The order of the low levels of NLi⁸⁺ at R = 1.25 bohr

Two electrons move in the continuum around fixed nuclei: N and Li are a distance R apart, where R = 1.25. In atomic units Ĥ = h₁ + h₂ + 1/r₁₂, with h = −∇²/2 − 7/r_N − 3/r_Li. Energies omit the nuclear repulsion, 21/1.25 = 16.8. The point group is C∞v, of whose rotations about the z axis only multiples of 45° are used to sort the states. Levels are numbered 1¹Σ⁺, 2¹Σ⁺, … in each sector. How much of their order can be proved?

Bounds are rounded outwards (lower ones down, upper ones up). Gaps come from the printed numbers.

The states of h below −3.24 are counted by the eigenvalues above 1 of its Birman–Schwinger kernel. Expanding that in 1300 Sturmians, with a bound on the rest, shows that eigenvalue number 19 is at most 0.972, so there are only 18: 8×σ + 4×π + δ. Gaussian orbitals |i⟩ approximate those, and 3×π + 6×σ + δ more allow for correlation. Bounds on their residuals prove h ≥ Σ eᵢ|i⟩⟨i| − 3.24(1 − P), where P projects on all 32. These are the main ones used below, with their radius about the centre of charge, their mean inverse distance from each kind of centre (which shows where they sit) and their e:

orbital | √⟨r²⟩ | ⟨1/r_N⟩ | ⟨1/r_Li⟩ | e
1σ | 0.446 | 7.00 | 0.80 | −26.929
2σ | 0.825 | 1.18 | 2.50 | −10.680
1π | 0.814 | 1.77 | 0.80 | −8.421
3σ | 1.06 | 1.81 | 0.60 | −7.901
4σ | 0.88 | 1.54 | 1.94 | −7.818
2π | 1.2 | 0.92 | 1.06 | −5.371
5σ | 1.6 | 0.77 | 0.89 | −4.862
1δ | 1.4 | 0.87 | 0.67 | −4.563
3π | 1.8 | 0.85 | 0.53 | −4.209

Without repulsion a configuration has its bare energy, the sum of its e. A state with an electron outside P is only known to lie above −26.929 − 3.24 = −30.169, a ceiling on every bound from these orbitals. Bazley's projection restores part of the repulsion: by Cauchy–Schwarz, 1/r₁₂ is at least the operator that is (Q r₁₂ Q)⁻¹ on a set Q of configurations and 0 elsewhere, so that replacement lowers every level. Here Q holds all 1024 products, and the true Ĥ in the same space gives upper bounds (12 s). Each gap is relative to the level's distance below the one-electron ion at −26.903.

level | leading configuration (uncertified) | its bare energy | lower | upper | gap
1¹Σ⁺ | (1σ)² over 99% | −26.929 − 26.929 = −53.858 | −49.969 | −49.579 | 1.7%
1³Σ⁺ | 1σ 2σ 98% | −26.929 − 10.680 = −37.609 | −36.584 | −36.544 | 0.41%
2¹Σ⁺ | 1σ 2σ 97% | −26.929 − 10.680 = −37.609 | −36.538 | −36.486 | 0.54%
1³Π | 1σ 1π 98% | −26.929 − 8.421 = −35.350 | −33.847 | −33.800 | 0.68%
1¹Π | 1σ 1π 96% | −26.929 − 8.421 = −35.350 | −33.710 | −33.632 | 1.2%
2³Σ⁺ | 1σ 4σ 52% | −26.929 − 7.818 = −34.747 | −33.570 | −33.519 | 0.77%
3¹Σ⁺ | 1σ 4σ 57% | −26.929 − 7.818 = −34.747 | −33.374 | −33.267 | 1.7%
3³Σ⁺ | 1σ 3σ 53% | −26.929 − 7.901 = −34.830 | −33.341 | −33.287 | 0.85%
4¹Σ⁺ | 1σ 3σ 58% | −26.929 − 7.901 = −34.830 | −33.185 | −33.097 | 1.4%
2³Π | 1σ 2π 98% | −26.929 − 5.371 = −32.300 | −31.451 | −31.383 | 1.5%
2¹Π | 1σ 2π 97% | −26.929 − 5.371 = −32.300 | −31.424 | −31.344 | 1.8%
4³Σ⁺ | 1σ 5σ 97% | −26.929 − 4.862 = −31.791 | −31.103 | −31.057 | 1.1%
5¹Σ⁺ | 1σ 5σ 96% | −26.929 − 4.862 = −31.791 | −31.087 | −31.034 | 1.3%
1³Δ | 1σ 1δ over 99% | −26.929 − 4.563 = −31.492 | −30.693 | −30.610 | 2.2%
1¹Δ | 1σ 1δ over 99% | −26.929 − 4.563 = −31.492 | −30.691 | −30.607 | 2.3%
3³Π | 1σ 3π 98% | −26.929 − 4.209 = −31.138 | −30.381 | −30.316 | 1.9%
3¹Π | 1σ 3π 97% | −26.929 − 4.209 = −31.138 | −30.351 | −30.267 | 2.5%

The same calculation puts every other level at −30.169 or above, so exactly 5·1 + 4·2 + 4·3 + 4·6 = 49 states lie lower, counting each level's spin and spatial degeneracy. The proved order is 1¹Σ⁺ < 1³Σ⁺ < 2¹Σ⁺ < 1³Π < 1¹Π < 2³Σ⁺ < {3¹Σ⁺, 3³Σ⁺} < 4¹Σ⁺ < {2³Π, 2¹Π} < {4³Σ⁺, 5¹Σ⁺} < {1³Δ, 1¹Δ} < {3³Π, 3¹Π}, with overlapping enclosures in braces. Repulsion puts 3¹Σ⁺ below 4¹Σ⁺, although 1σ 4σ starts 0.083 above 1σ 3σ.

Separate Temple–Lehmann bounds with correlated Gaussians narrow 1¹Σ⁺ to [−49.5908731, −49.5908583], 1³Σ⁺ to [−36.546497, −36.546250], 2¹Σ⁺ to [−36.4910, −36.4884], 1³Π to [−33.804427, −33.803440], 3¹Σ⁺ to [−33.2848, −33.2791] and 4¹Σ⁺ to [−33.1153, −33.1075]. That sharpens the order to 1¹Σ⁺ < 1³Σ⁺ < 2¹Σ⁺ < 1³Π < 1¹Π < 2³Σ⁺ < 3³Σ⁺ < 3¹Σ⁺ < 4¹Σ⁺ < {2³Π, 2¹Π} < {4³Σ⁺, 5¹Σ⁺} < {1³Δ, 1¹Δ} < {3³Π, 3¹Π}.

Where one configuration makes up at least half of both a triplet and a singlet of the same symmetry, the best of these enclosures test Hund's rule. The means are those of the pure configuration in each spin:

configuration | levels | ⟨r₁₂⟩ | ⟨1/r₁₂⟩ | singlet − triplet | lower level
1σ 2σ | 1³Σ⁺, 2¹Σ⁺ | 1.08, 1.07 | 1.08, 1.18 | [0.055250, 0.058097] | triplet
1σ 1π | 1³Π, 1¹Π | 0.760, 0.721 | 1.59, 1.84 | [0.093440, 0.172427] | triplet
1σ 4σ | 2³Σ⁺, 3¹Σ⁺ | 1.00, 0.981 | 1.30, 1.54 | [0.2342, 0.2909] | triplet
1σ 3σ | 3³Σ⁺, 4¹Σ⁺ | 0.820, 0.797 | 1.46, 1.75 | [0.1717, 0.2335] | triplet
1σ 2π | 2³Π, 2¹Π | 1.35, 1.34 | 0.896, 0.935 | [−0.041, 0.107] | undecided
1σ 5σ | 4³Σ⁺, 5¹Σ⁺ | 1.63, 1.63 | 0.735, 0.764 | [−0.030, 0.069] | undecided
1σ 1δ | 1³Δ, 1¹Δ | 1.34, 1.34 | 0.866, 0.872 | [−0.081, 0.086] | undecided
1σ 3π | 3³Π, 3¹Π | 1.57, 1.56 | 0.808, 0.860 | [−0.035, 0.114] | undecided